The best order of 5 unequal ions in a quartic well

5 classical particles move on the x axis: 3 of kind A (charge q = 1, trap energy 0.25x⁴) and 2 of kind B (charge q = 2, trap energy 0.5x⁴). A pair at distance r adds qq′/r. Find the order in the ground state, and enclose its energy E₀.

Bounds, including the cost of other orders, are rounded outwards (lower ones down, upper ones up), and the closest rival's energy down and its slack up. Percentages come from the printed bounds.

In a fixed order each pair energy is convex in x′ − x, so it lies above its tangent at trial positions, a constant force qq′/r². The particles then decouple. With G the net force on one from the others, minimizing qx⁴/4 − Gx gives E ≥ E_trial − Σ [qx⁴/4 − Gx + ¾(G⁴/q)^(1/3)] for that whole order. Take BAAAB at −1.4, −0.63, 0, 0.63, 1.4. For each later particle, a row gives the distance, the pair energy and the force on that particle.
B₁ | 0.77, 2.597403, 3.3733 | 1.4, 1.428571, 1.0204 | 2.03, 0.985222, 0.4853 | 2.8, 1.428571, 0.5102
A₂ | 0.63, 1.587302, 2.5195 | 1.26, 0.793651, 0.6299 | 2.03, 0.985222, 0.4853
A₃ | 0.63, 1.587302, 2.5195 | 1.4, 1.428571, 1.0204
A₄ | 0.77, 2.597403, 3.3733
particle | G | qx³ | slack
B₁ | −5.3892 | −5.488 | 0.00042
A₂ | −0.2614 | −0.25 | 5.4×10⁻⁵
A₃ | 0 | 0 | 0
A₄ | 0.2614 | 0.25 | 5.4×10⁻⁵
B₅ | 5.3892 | 5.488 | 0.00042
The rows' pair energies sum to 6.439767 + 3.366175 + 3.015873 + 2.597403, and the trap adds 3.920365. The minimum for BAAAB is therefore in [19.33863, 19.33959].

trial for BAAAB | lower | upper | gap/E₀
equal spacing 0.7 from −1.4, matched to the equilibrium | 16.1 | 19.5 | 18%
equilibrium rounded to 0.1 | 19.09 | 19.36 | 1.4%
equilibrium rounded to 0.01 | 19.33863 | 19.33959 | 0.0050%
equilibrium rounded to 0.001 | 19.339045 | 19.339134 | 0.00046%

The closest rival, ABAAB, taken at −1.621, −0.859, −0.04, 0.606, 1.384, has the unbalanced forces −0.008, 0.004, −0.001, 0.003, 0.005, so it can't go below its energy less its slack, 19.3520 − 0.0001 = 19.3519. Certifying all 6 orders (up to reflection) at their equilibria, in interval arithmetic, took under 0.01 s.
rank | order | spacings | E, at least
1 | BAAAB | 0.77, 0.63, 0.63, 0.77 | 19.339128
2 | ABAAB | 0.76, 0.82, 0.65, 0.78 | 19.3520
3 | ABABA | 0.77, 0.84, 0.84, 0.77 | 19.3804
4 | AABAB | 0.59, 0.79, 0.84, 0.79 | 19.499
5 | AAABB | 0.59, 0.61, 0.84, 0.98 | 19.520
6 | AABBA | 0.60, 0.80, 1.06, 0.77 | 19.559
The first equilibrium's energy is at most 19.339129. So 19.339128 ≤ E₀ ≤ 19.339129, and the ground state is BAAAB. Any inequivalent order costs at least 0.012 more, about 0.062% of E₀.